Critical couplings of the finite-range well r(1 − r), from Birman–Schwinger traces

In the continuum in three dimensions, H = −∇² − g v(r) (ħ = 1, mass ½), with v(r) = r(1 − r) for r < 1 and v = 0 beyond. Bound states with ℓ = 0 appear at couplings g₁ < g₂ < …. Bound the first two from the sums Tₙ = Σⱼ gⱼ⁻ⁿ, then repeat for ℓ = 1 and for ℓ = 2.

Bounds are rounded outwards (lower ones down, upper ones up). Percentages come from the printed numbers.

At zero energy the radial function is f, with f″ + 2f′/r = −g v f and f(0) = 1. It joins 1/r at r = 1 when the Jost function D(g) = f(1) + f′(1) vanishes. In f = Σ(−g)ⁿfₙ, with f₀ = 1, the step from v fₙ to fₙ₊₁ turns r^p into r^(p+2)/((p + 2)(p + 3)). With D = Σ(−g)ⁿdₙ, so that dₙ₊₁ = ∫₀¹ r v fₙ dr:

v f₀ = r − r²
f₁ = r³/12 − r⁴/20
d₁ = 1/3 − 1/4 = 1/12 ≈ 0.08333333
v f₁ = r⁴/12 − 2r⁵/15 + r⁶/20
f₂ = r⁶/504 − r⁷/420 + r⁸/1440
d₂ = 1/72 − 2/105 + 1/160 = 11/10080 ≈ 0.001091270
v f₂ = r⁷/504 − 11r⁸/2520 + 31r⁹/10080 − r¹⁰/1440
f₃ = r⁹/45360 − r¹⁰/25200 + 31r¹¹/1330560 − r¹²/224640
d₃ = 1/4536 − 11/25200 + 31/110880 − 1/17280 = 113/19958400 ≈ 5.661776×10⁻⁶
d₄ = 1367/87178291200

Decimals are shown rounded, and later steps use unrounded values. D is the determinant Π(1 − g/gⱼ) of a positive kernel, so T₁ = d₁, T₂ = d₁T₁ − 2d₂, and so on by Newton's identities:

T₂ = 1/144 − 11/5040 = 1/210 ≈ 0.004761905
T₃ = 1/2520 − 11/120960 + 113/6652800 = 179/554400 ≈ 0.0003228716
T₄ = 179/6652800 − 11/2116800 + 113/239500800 − 1367/21794572800 = 913/41277600 ≈ 0.00002211853

Positivity means Tₙ^(−1/n) < g₁ < Tₙ₋₁/Tₙ. By Bonferroni's inequalities, the first zero of D cut off at order n is a lower bound for odd n and an upper one for even n. A validated node count gives 14.582210 < g₁ < 14.582211, and brackets give each printed bound's relative error, from the middle of that interval.

n | Tₙ^(−1/n) | Tₙ₋₁/Tₙ | zero at order n
1 | 12.0 (18%) | none | 12.0 (18%)
2 | 14.491 (0.63%) | 17.5 (20%) | 14.92 (2.3%)
3 | 14.5766 (0.038%) | 14.75 (1.2%) | 14.569 (0.091%)
4 | 14.58179 (0.0029%) | 14.598 (0.11%) | 14.58253 (0.0022%)

Four traces also define a 2×2 Ritz problem, (T₁ − gT₂)(T₃ − gT₄) = (T₂ − gT₃)², or g² − (25653320/90647)g + 3915.790 = 0. Its roots G₁ ≈ 14.58863 and G₂ ≈ 268.41 give g₁ ≤ 14.5887, 2.4 times closer than T₃/T₄, and g₂ ≤ 269. Taking G₂⁻⁴ ≈ 1.93×10⁻¹⁰ out of T₄ gives g₁ ≥ 14.58182, barely above 14.58179. Taking G₁⁻² ≈ 0.0046986 out of T₂ gives g₂ ≥ 125, which is 12% below the node count's g₂ ≈ 141.54.

For ℓ = 1, the divisor is (p + 2)(p + 5) and D = f(1) + f′(1)/3:
v f₀ = r − r²
f₁ = r³/18 − r⁴/28
d₁ = 1/9 − 1/12 = 1/36 ≈ 0.02777778
v f₁ = r⁴/18 − 23r⁵/252 + r⁶/28
f₂ = r⁶/972 − 23r⁷/17640 + r⁸/2464
d₂ = 1/324 − 23/5292 + 1/672 = 29/127008 ≈ 0.0002283321
d₃ ≈ 8.841784×10⁻⁷, d₄ ≈ 1.981645×10⁻⁹
T₂ = 1/1296 − 29/63504 = 5/15876 ≈ 0.0003149408
T₃ = 5/571536 − 29/4572288 + 110063/41493513600 = 937/185238900 ≈ 5.058333×10⁻⁶
T₄ ≈ 1.4050924×10⁻⁷ − 7.191108×10⁻⁸ + 2.456051×10⁻⁸ − 7.92658×10⁻⁹ ≈ 8.523209×10⁻⁸
Then g² − 616.4637g + 32890.64 = 0, so 58.527 ≤ g₁ ≤ 59.01 and, from T₂, 190 ≤ g₂ ≤ 558.

For ℓ = 2, the divisor is (p + 2)(p + 7) and D = f(1) + f′(1)/5:
v f₀ = r − r²
f₁ = r³/24 − r⁴/36
d₁ = 1/15 − 1/20 = 1/60 ≈ 0.01666667
v f₁ = r⁴/24 − 5r⁵/72 + r⁶/36
f₂ = r⁶/1584 − 5r⁷/6048 + r⁸/3744
d₂ = 1/720 − 1/504 + 1/1440 = 1/10080 ≈ 0.00009920635
v f₂ = r⁷/1584 − 97r⁸/66528 + 43r⁹/39312 − r¹⁰/3744
f₃ = r⁹/199584 − 97r¹⁰/9979200 + 43r¹¹/6918912 − r¹²/763776
d₃ = 1/71280 − 97/3326400 + 43/2162160 − 1/224640 = 79/259459200 ≈ 3.044795×10⁻⁷
d₄ ≈ 5.698936×10⁻¹⁰
T₂ = 1/3600 − 1/5040 = 1/12600 ≈ 0.00007936508
T₃ = 1/756000 − 1/604800 + 79/86486400 = 1/1716000 ≈ 5.827506×10⁻⁷
T₄ = 1/102960000 − 1/127008000 + 79/15567552000 − 4223/1852538688000 = 73/15752880000 ≈ 4.634073×10⁻⁹
Then g² − (17589/16)g + 3391245/28 = 0, so 121.20 ≤ g₁ ≤ 124.3 and, from T₂, 262 ≤ g₂ ≤ 976.

In these two cases node counts give g₁ ≈ 58.585 and 121.69, and g₂ ≈ 235.03 and 346.87, so g₂/g₁ goes from 9.71 to 4.01 and 2.85. Bargmann's 1/T₁ now falls short of g₁ by 39% and 51%, and T₂^(−1/2) by 3.8% and 7.8%. Since 124.3 < 125, the first ℓ = 2 level binds before the second ℓ = 0 level.